When does the finite-range well (1 − 2r²)² first bind in the s wave? Pointwise and averaged bounds

Take H = −∇² − g v(r) (ħ = 1, mass ½) in the continuum in three dimensions, with v(r) = (1 − 2r²)² for r < 1 and v = 0 beyond. Bound states with ℓ = 0 appear at g = g₁, g₂, …. Write the radial function at zero energy as f, and bound g₁ by iterating from f₀ = 1. Compare the start 1 − r²/3, and the case of ℓ = 1.

Bounds are rounded outwards (lower ones down, upper ones up), and Temple's parameter ρ is rounded down. Errors and gaps come from the printed numbers.

Let h = Gf be the bounded solution of −h″ − 2h′/r = v f on r ≤ 1 with h′(1) = −h(1), which joins on to the radial function 1/r outside. G has a positive kernel and eigenvalues 1/gⱼ, so g₁ lies between the extremes of f/Gf for any positive f (Collatz–Wielandt). Put fₙ₊₁ = Gfₙ.

v f₀ = 1 − 4r² + 4r⁴
f₁ = 1/6 − r²/6 + r⁴/5 − 2r⁶/21
f₀/f₁ has its minimum 1/(1/6) = 6 at r = 0, and has its maximum 1/(11/105) = 105/11 ≈ 9.5455 at r = 1.
v f₁ = 1/6 − 5r²/6 + 23r⁴/15 − 164r⁶/105 + 124r⁸/105 − 8r¹⁰/21
f₂ = 13/600 − r²/36 + r⁴/24 − 23r⁶/630 + 41r⁸/1890 − 62r¹⁰/5775 + 2r¹²/819
f₁/f₂ has its minimum (1/6)/(13/600) = 100/13 ≈ 7.6923 at r = 0, and has its maximum (11/105)/(1682/135135) = 14157/1682 ≈ 8.4168 at r = 1.
v f₂ = 13/600 − 103r²/900 + 431r⁴/1800 − 11r⁶/35 + 316r⁸/945 − 12658r¹⁰/51975 + 89296r¹²/675675 − 1696r¹⁴/32175 + 8r¹⁶/819
f₃ = 607549/227026800 − 13r²/3600 + 103r⁴/18000 − 431r⁶/75600 + 11r⁸/2520 − 158r¹⁰/51975 + 6329r¹²/4054050 − 44648r¹⁴/70945875 + 106r¹⁶/546975 − 4r¹⁸/140049
f₂/f₃ has its minimum (13/600)/(607549/227026800) = 4918914/607549 ≈ 8.0963 at r = 0, and has its maximum (1682/135135)/(4937909/3273645375) = 40746450/4937909 ≈ 8.2518 at r = 1. Then f₄ is found in the same way, but not written out.

G is symmetric, so aᵢ₊ⱼ = ∫₀¹ r² v fᵢ fⱼ dr depends only on i + j, and each aₖ/aₖ₊₁ is a Rayleigh quotient above g₁.
a₀ = 1/3 − 4/5 + 4/7 = 11/105 ≈ 0.1047619
a₁ = 1/18 − 1/6 + 23/105 − 164/945 + 124/1155 − 8/273 = 1682/135135 ≈ 0.01244681, a₀/a₁ = 14157/1682 ≈ 8.416766
a₂ ≈ 0.0015083824, a₁/a₂ = 40746450/4937909 ≈ 8.251762
a₃ ≈ 0.00018354582, a₂/a₃ ≈ 8.218016
a₄ ≈ 0.000022353717, a₃/a₄ ≈ 8.210975

Temple's inequality needs a number ρ ≤ g₂. Here Tr G = ∫₀¹ r v dr = 1/6 ≈ 0.16667, so g₁ ≤ a₁/a₂ ≤ 8.252 gives g₂ ≥ 1/(1/6 − 1/8.252) ≥ 21.9. With ρ = 21.9, g₁ ≥ (ρaₖ₊₁ − aₖ)/(ρaₖ₊₂ − aₖ₊₁) if the numerator is positive, and k = 0 gives about 0.1678233/0.02058676. The row for fₙ gives the extremes of fₙ₋₁/fₙ, and then Temple's lower and Rayleigh's upper bound from the unrounded moments up to a₂ₙ, each pair with its relative gap.

iterate | least ratio | greatest | gap/g₁ | Temple | Rayleigh | gap/g₁
f₁ | 6.00 | 9.55 | 43% | 8.152 | 8.252 | 1.2%
f₂ | 7.69 | 8.42 | 8.9% | 8.2067 | 8.2110 | 0.052%
f₃ | 8.09 | 8.252 | 2.0% | 8.20900 | 8.209194 | 0.0024%
f₄ | 8.185 | 8.2181 | 0.40% | 8.2091076 | 8.2091158 | 0.00010%

A validated node count gives 8.20911216 < g₁ < 8.20911217, and g₂ ≈ 39.20. Measured from the middle of that interval, the last step divided the least ratio's error by 4.9 and Rayleigh's by 23. Knowing g₂ ≥ 39.1 would raise Temple's bound at f₂ to 8.2091038, and cut its error from 0.029% to 0.00010%.

Starting instead from f₀ = 1 − r²/3:
v f₀ = 1 − 13r²/3 + 16r⁴/3 − 4r⁶/3
f₁ = 5/36 − r²/6 + 13r⁴/60 − 8r⁶/63 + r⁸/54
f₀/f₁ has its minimum 1/(5/36) = 36/5 = 7.2 at r = 0, and has an interior maximum just below 8.78 at r ≈ 0.69.
v f₁ = 5/36 − 13r²/18 + 259r⁴/180 − 523r⁶/315 + 2633r⁸/1890 − 110r¹⁰/189 + 2r¹²/27
f₂ = 979/56700 − 5r²/216 + 13r⁴/360 − 37r⁶/1080 + 523r⁸/22680 − 2633r¹⁰/207900 + 55r¹²/14742 − r¹⁴/2835
f₁/f₂ has its minimum (5/36)/(979/56700) = 7875/979 ≈ 8.0439 at r = 0, and has its maximum (76/945)/(790/81081) = 16302/1975 ≈ 8.2542 at r = 1.
a₀ = 1/3 − 14/15 + 61/63 − 28/81 + 4/99 = 1964/31185 ≈ 0.06297900
a₁ = 158296/20675655 ≈ 0.007656154, a₀/a₁ = 325533/39574 ≈ 8.225931
a₂ ≈ 0.0009323280, a₁/a₂ ≈ 8.211868
So a₁/a₂ gives g₁ ≤ 8.2119, an error of 0.034% instead of 0.52%, and f₁/f₂ lies between 8.04 and 8.255, a gap of 2.6% instead of 8.9%.

For ℓ = 1, the radial function is r f, −h″ − 4h′/r = v f with h′(1) = −3h(1), and aᵢ₊ⱼ = ∫₀¹ r⁴ v fᵢ fⱼ dr. From f₀ = 1:
v f₀ = 1 − 4r² + 4r⁴
f₁ = 1/18 − r²/10 + r⁴/7 − 2r⁶/27
f₀/f₁ has its minimum 1/(1/18) = 18 at r = 0, and has its maximum 1/(23/945) = 945/23 ≈ 41.087 at r = 1.
v f₁ = 1/18 − 29r²/90 + 241r⁴/315 − 988r⁶/945 + 164r⁸/189 − 8r¹⁰/27
f₂ = 139/68040 − r²/180 + 29r⁴/2520 − 241r⁶/17010 + 247r⁸/20790 − 82r¹⁰/12285 + 2r¹²/1215
f₁/f₂ has its minimum (1/18)/(139/68040) = 3780/139 ≈ 27.194 at r = 0, and has its maximum (23/945)/(118/173745) = 29601/826 ≈ 35.837 at r = 1.
a₀ = 1/5 − 4/7 + 4/9 = 23/315 ≈ 0.07301587
a₁ = 1/90 − 29/630 + 241/2835 − 988/10395 + 164/2457 − 8/405 = 118/57915 ≈ 0.002037469, a₀/a₁ = 29601/826 ≈ 35.83656
a₂ ≈ 0.000057882135, a₁/a₂ = 50424822/1432511 ≈ 35.20030
a₃ ≈ 1.6547846×10⁻⁶, a₂/a₃ ≈ 34.97865
a₄ ≈ 4.7431562×10⁻⁸, a₃/a₄ ≈ 34.88784
Tr G² = 17/17010 ≈ 0.00099941 and g₁ ≤ a₁/a₂ ≤ 35.21 allow ρ = 72. Temple's quotient at f₂ is about 0.0000612624/(1.76029×10⁻⁶), so the moments give 34.802 ≤ g₁ ≤ 34.888, while f₁/f₂ lies between 27.1 and 35.9. These gaps are 0.25% and 25% of the node count's g₁ ≈ 34.82.